Weighted clusters for the spin-1/2 XXZ model on a planar tiling (4³; 4¹²), J = (1, 0.3), Δ = 3

Spins 1/2 sit on an infinite planar tiling with the polygons (4³; 4¹²) around its vertices. Its 2D cell has nine sites (A, B1 to B6, C1, C2), and B1(1,0) is B1 shifted by (1,0) cells. Each cell's 18 bonds form two symmetry classes:
class 1, J₁ = 1: A–B1, A–B1(1,0), A–B2, A–B2(−1,0), A–B3, A–B3(0,1), A–B4, A–B4(−1,1), A–B5, A–B5(1,−1), A–B6, A–B6(0,1) (making a connected net)
class 2, J₂ = 0.3: B1–C1, B2–C2(0,1), B3–C2, B4–C2, B5–C1(0,1), B6–C1 (making three-arm stars)
H = Σ J (SˣᵢSˣⱼ + SʸᵢSʸⱼ + Δ SᶻᵢSᶻⱼ) counts each bond once, with Δ = 3 and ħ = 1. Bound the ground-state energy per site, e.

Bounds are rounded outwards (lower ones down, upper ones up). Gaps and percentages come from the printed numbers.

Let t₁, t₂ be the means of ⟨SˣSˣ + SʸSʸ⟩ over each class and z₁, z₂ those of ⟨SᶻSᶻ⟩ over each class. Then e = (4/3)t₁ + 0.2 t₂ + 4z₁ + 0.6 z₂. One bond splits by its total Sᶻ, with levels −1.25, −0.25, 0.75 in class 1; −0.375, −0.075, 0.225 in class 2. Term by term, e ≥ −(4/3) × 1.25 − (2/3) × 0.375 > −1.9167.

Any state bounds e from above. These repeat a unit along the given cell vectors, perhaps with commuting or disjoint gates on top, so that interval arithmetic can evaluate them on the infinite lattice.
optimized unit | repeated by | e ≤
nine unentangled spins | (1,0) (0,1) | −1.15 + 10⁻⁶
nine spins with 18 commuting gates exp(−iθSᶻSᶻ), one a bond, in local axes | (1,0) (0,1) | −1.1716
one 15-site and one 12-site cluster | (1,0) (1,−3) | −1.1623
one 15-site and one 12-site cluster joined by four 4-site, two 3-site and two 2-site gates | (1,0) (1,−3) | −1.1691

For Anderson's cluster bound, spread one cell's total couplings, 12 for t₁, 1.8 for t₂, 36 for z₁ and 5.4 for z₂, over the matching terms in a cluster, to make an operator W. Averaged over its symmetry copies, ⟨W⟩ = 9e in the ground state, so e ≥ λ/9 for its lowest eigenvalue λ. The weights can be tuned, and other terms added with weights that cancel over equivalent places, since neither changes that average. These are six of 50 clusters tried with tuned weights, each the best trade-off of bound and simplicity in its size range, except V, picked as a weaker contrast:
I, a class-1 bond with three of its 13 neighbours: A, B1, C1, B6, B2(−1,0)
II, a square with two of its 13 neighbours and one further site: A, B1, C1, B6, B2, B3(0,1), C2(0,1)
III, a square with five of its 13 neighbours: A, B1, C1, B6, B5(0,−1), B3, B2(−1,0), B4, B4(−1,1)
IV, C1 with its three neighbours and eight further sites: C1, B1, B6, B5(0,−1), A(0,−1), A, A(−1,0), B2(−1,0), B3, B4(−1,0), B2(0,−1), B2(−1,−1)
V, a class-1 hexagon with three of its 28 neighbours and three further sites: A, B1, A(−1,0), B5(0,−1), A(0,−1), B6, B3, B2(−1,0), B4(−1,0), C2, C2(−1,0), C2(−1,1)
VI, a square with nine of its 13 neighbours and one further site: A, B1, C1, B6, B5(0,−1), A(−1,0), A(0,−1), B4(−1,0), B3, B2(−1,0), B4, B4(−1,1), B5, B5(1,−1)

The table has certified lower bounds on e, with the number of free weights in brackets. The gap is from a row's best bound to the best trial state's energy, relative to that energy's magnitude, 1.1716.
cluster | sites | bonds by class | equal weights | tuned weights | added pair terms | added four-site terms | gap | seconds
I | 5 | 3+2 | −1.2555 | −1.2551 (6) | none free | −1.2551 (9) | 7.1% | 0.1
II | 7 | 4+4 | −1.2228 | none free | none free | none free | 4.4% | 0.1
III | 9 | 6+3 | −1.2022 | −1.1971 (6) | −1.1924 (14) | not run | 1.8% | 0.6
IV | 12 | 14+3 | −1.2025 | −1.1898 (14) | −1.1893 (40) | not run | 1.5% | 3
V | 12 | 12+3 | −1.2119 | −1.2069 (2) | none free | not run | 3.0% | 0.9
VI | 14 | 16+3 | −1.1973 | −1.1811 (16) | −1.1808 (56) | not run | 0.79% | 17
On VI, tuned weights close 63% of the gap from −1.1973 and added pair terms 1.2%. The 9 sites of III beat the 12 of V by 0.0145.

Number the sites of IV from 1 to 12. Each row's terms share its weight evenly.
for | terms | equal weight | mean in a ground state of that W | tuned weight
t₁ | 2–6, 2–7 | 12/7 | −0.071 | 0.32
t₁ | 3–5, 4–5 | 12/7 | −0.050 | 2.9
t₁ | 3–6, 4–7 | 12/7 | −0.070 | 1.08
t₁ | 5–9, 5–10 | 12/7 | −0.055 | 2.99
t₁ | 5–11, 5–12 | 12/7 | −0.065 | 3.85
t₁ | 6–8, 7–8 | 12/7 | −0.082 | 0
t₁ | 6–9, 7–10 | 12/7 | −0.082 | 0.86
t₂ | 1–2 | 0.6 | −0.071 | 0.15
t₂ | 1–3, 1–4 | 1.2 | −0.070 | 1.65
z₁ | 2–6, 2–7 | 36/7 | −0.236 | 1.64
z₁ | 3–5, 4–5 | 36/7 | −0.237 | 25.97
z₁ | 3–6, 4–7 | 36/7 | −0.237 | 5.85
z₁ | 5–9, 5–10 | 36/7 | −0.238 | 9.17
z₁ | 5–11, 5–12 | 36/7 | −0.242 | 0.86
z₁ | 6–8, 7–8 | 36/7 | −0.238 | 0
z₁ | 6–9, 7–10 | 36/7 | −0.240 | −7.49
z₂ | 1–2 | 1.8 | −0.240 | 3.08
z₂ | 1–3, 1–4 | 3.6 | −0.241 | 2.32
Equal weights let t₁ be −0.082 on 6–8 but −0.050 on the equivalent 3–5. Tuning gives these two terms the weights 0 and 1.5, and both means become −0.054 in a mixture of the tuned W's lowest states. For total Sᶻ = 0, 1, 2, 3, 4, W's lowest levels are −10.5643, −10.7078, −10.7078, −10.7066, −10.6797, and no other sector goes below the least of them. With these rounded weights, interval Cholesky factorization proves W ≥ −10.7079, so e ≥ −1.1898.

That optimum still tells apart operators that the lattice makes equivalent. Added terms equalize the set below, the best of up to four tried, using two of the 26 further free weights.
added terms | mean beforehand | weight
Sᶻ₂Sᶻ₅ | −0.237 | 6.1
Sᶻ₄Sᶻ₆, Sᶻ₃Sᶻ₇ | −0.237 | 0.1
Sᶻ₆Sᶻ₁₁, Sᶻ₇Sᶻ₁₂ | −0.240 | −6.2
The 18 earlier weights are now 0.86, 3.15, 0.96, 3.6, 3.19, 0, 0.24, 0.53, 1.27, 4.03, 20.15, 4.02, 3.01, 6.68, 0, −1.89, 2.2, 3.2. With this rounding, W ≥ −10.7053, so e ≥ −1.1895, a gain of 0.0003. The table's −1.1893 comes from a separate certificate, with all 40 free weights tuned to seven decimals.

The best lower bound is the table's entry for VI with added pair terms, whose certificate isn't printed. So −1.1808 ≤ e ≤ −1.1716, which is 0.0216 to 0.0308 below the unentangled state's −1.15. Quantum Monte Carlo on 900 sites at temperature 1/40 gives an uncertified −1.1718 ± 0.0002, 98% of the way from the lower bound to the upper.
uncertified mean | optimum of cluster VI | best trial state | difference × coefficient in e
t₁ | −0.0403 | −0.0265 | 0.0184
t₂ | −0.0402 | −0.0378 | 0.0005
z₁ | −0.2427 | −0.2450 | −0.0092
z₂ | −0.2467 | −0.2478 | −0.0007
The last column adds up to 0.0090, which differs from cluster VI's gap of 0.0092 as its optimum's means are only approximate.

Retuning cluster IV, without added terms, at other values of Δ gives these bounds, beside its uncertified means:
Δ | e ≥ | t₁ | t₂ | z₁ | z₂
0 | −0.4336 | −0.28 | −0.29 | −0.04 | −0.05
1 | −0.5176 | −0.22 | −0.26 | −0.11 | −0.13
2 | −0.8275 | −0.08 | −0.08 | −0.23 | −0.24
4 | −1.5630 | −0.04 | −0.03 | −0.24 | −0.25
5 | −1.9403 | −0.03 | −0.02 | −0.25 | −0.25
7 | −2.7002 | −0.02 | −0.02 | −0.25 | −0.25
Used as a trial state at another Δ, the original ground state has energy e + ((4/3)z₁ + 0.2 z₂)(Δ − 3), which can't be below that row's bound. Since e ≤ −1.1716, Δ = 2 gives (4/3)z₁ + 0.2 z₂ ≤ (−0.8275 + 1.1716)/(−1) ≤ −0.344.